Magnetization steps of spins 1 on a closed ladder of 7 rungs with crossed diagonals

All 14 sites have spin s = 1. H = Σ J Sᵢ·Sⱼ over 35 bonds:
J = 3 on 1–8, 2–9, 3–10, 4–11, 5–12, 6–13, 7–14
J = 1 on the path 1–2–…–14, 1–7, 1–9, 1–14, 2–8, 2–10, 3–9, 3–11, 4–10, 4–12, 5–11, 5–13, 6–12, 6–14, 7–13, 8–14
Bound the lowest energy E(S) of each total spin. With M the total Sᶻ, which M are provably the ground state's in H − hM?

Bounds on E(S) are rounded outwards (lower ones down, upper ones up). Gaps, steps and percentages come from the printed numbers.

The polarized state has E(14) = 28×1 + 7×3 = 49. A magnon Σ uᵢS⁻ᵢ lowers this by ε if εuᵢ = Σⱼ J sⱼ(uᵢ − uⱼ). Here Σⱼ J sⱼ is 7 on every site, which leads to ε(ε − 10)⁷(ε³ − 14ε² + 56ε − 56)² = 0. The largest ε is 10 (7-fold). With each spin split into 2s spins 1/2, magnons are bosons whose hard cores and SᶻSᶻ repulsion (J > 0) only raise the energy, so E(14 − k) ≥ 49 − 10k, and ε is the saturation field. A mode with this ε has u = 1 on {1} and −1 on {8}, and 0 elsewhere. Others live on {3,10} and {5,12}. No bond joins these sets, so the bound is attained for k ≤ 3, and M jumps by at least 3 at h = 10.

For S = 7, split H − 5M into solvable pieces and their symmetry images, whose minima add up to a lower bound. S(A) sums the spins on the sites A, and a ⊗ b → c gives the sizes of two spins and of their sum. M′ is a piece's own M:
  S₁·S₈ − M′ is least at 1 ⊗ 1 → 0: −2 − 1×0 = −2; likewise S₂·S₉, S₃·S₁₀, S₄·S₁₁, S₅·S₁₂, S₆·S₁₃ and S₇·S₁₄
  0.5 S(1,2,8,9)² − 2M′ is least at spin 1: 0.5×2 − 2×1 = −1 [7 images]
Bonds in several pieces get their full J: 3×1 = 3 on 1–8 (and bonds equivalent by symmetry). The pieces' fields total 2×2 + 1 = 5 on every site. Subtract the squares' s(s+1) terms, 28. The sum is −7×2 − 7×1 − 28 = −49, so at M = S, E(S) ≥ −49 + 5S.

A moment bound minimizes ⟨H⟩ requiring only ⟨O†O⟩ ≥ 0 for spin polynomials O of a given degree (at degree 3, scalars and vectors on connected sites), and that S² acts as S(S+1) in the moments used. From degree 2 it also uses two facts about a sector's lowest state: ⟨[H, Sᵢ·Sⱼ×Sₖ]⟩ = 0, and ⟨[O, [H, O]]⟩ ≥ 0 for O = Σ c Sᵢ·Sⱼ. At S = 7 the sizes are 4 (<0.1 s), 59 (<0.1 s) and 235 (0.3 s) moments. Certified bounds on E(S), with the pieces retuned for each S:
S | multiplets | magnons ≥ | pieces ≥ | degree 1 ≥ | degree 2 ≥ | degree 3 ≥ | trial ≤
13 | 13 | 39.000 | 39.000 | 22.999 | 37.857 | 38.888 | 39.000
12 | 91 | 29.000 | 29.000 | 13.714 | 27.428 | 28.844 | 29.000
11 | 441 | 19.000 | 19.000 | 5.142 | 17.714 | 18.932 | 19.000
10 | 1638 | 9.000 | 10.000 | −2.715 | 8.714 | 9.780 | 10.001
9 | 4914 | −1.000 | 2.000 | −9.858 | 0.428 | 1.379 | 2.001
8 | 12,285 | −11.000 | −6.000 | −16.286 | −7.143 | −6.549 | −5.999
7 | 26,091 | −21.000 | −14.000 | −22.001 | −14.001 | −14.001 | −13.999
6 | 47,619 | −31.000 | −19.000 | −27.001 | −20.143 | −19.296 | −18.999
5 | 75,075 | −41.000 | −24.000 | −31.286 | −25.572 | −24.423 | −23.999
4 | 102,102 | −51.000 | −29.000 | −34.858 | −30.286 | −29.162 | −28.999
3 | 118,482 | −61.000 | −33.000 | −37.715 | −34.286 | −33.141 | −32.999
2 | 113,841 | −71.000 | −36.000 | −39.858 | −37.572 | −36.376 | −35.999
1 | 83,097 | −81.000 | −39.000 | −41.286 | −40.127 | −39.263 | −38.999
0 | 30,537 | −91.000 | −42.000 | −42.001 | −42.001 | −42.001 | −41.999

Relative to the spectrum's width, about 49 + 41.999 = 90.999, the worst gaps to the trial energies are 54% for magnons (at S = 0), mere rounding for pieces, 18% for degree 1 (at S = 13), 1.7% for degree 2 (at S = 2) and 0.68% for degree 3 (at S = 9).

M = S is lowest wherever its trial energy − hS is below the lower bound − hS′ of every other spin S′. That proves these steps below saturation:
  M = 0 between h = 0 and −39 + 41.999 = 2.999
  M = 3 between h = −32.999 + 36 = 3.001 and −29 + 32.999 = 3.999
  M = 4 between h = −28.999 + 33 = 4.001 and −24 + 28.999 = 4.999
  M = 7 between h = −13.999 + 19 = 5.001 and −6 + 13.999 = 7.999
  M = 10 between h = 10.001 − 2 = 8.001 and 19 − 10.001 = 8.999
  M = 11 between h = 19 − 10 = 9 and 29 − 19 = 10
The widest of these, at M = 0, spans 30% of the saturation field. The table leaves M = 1, 2, 5, 6, 8 and 9 undecided.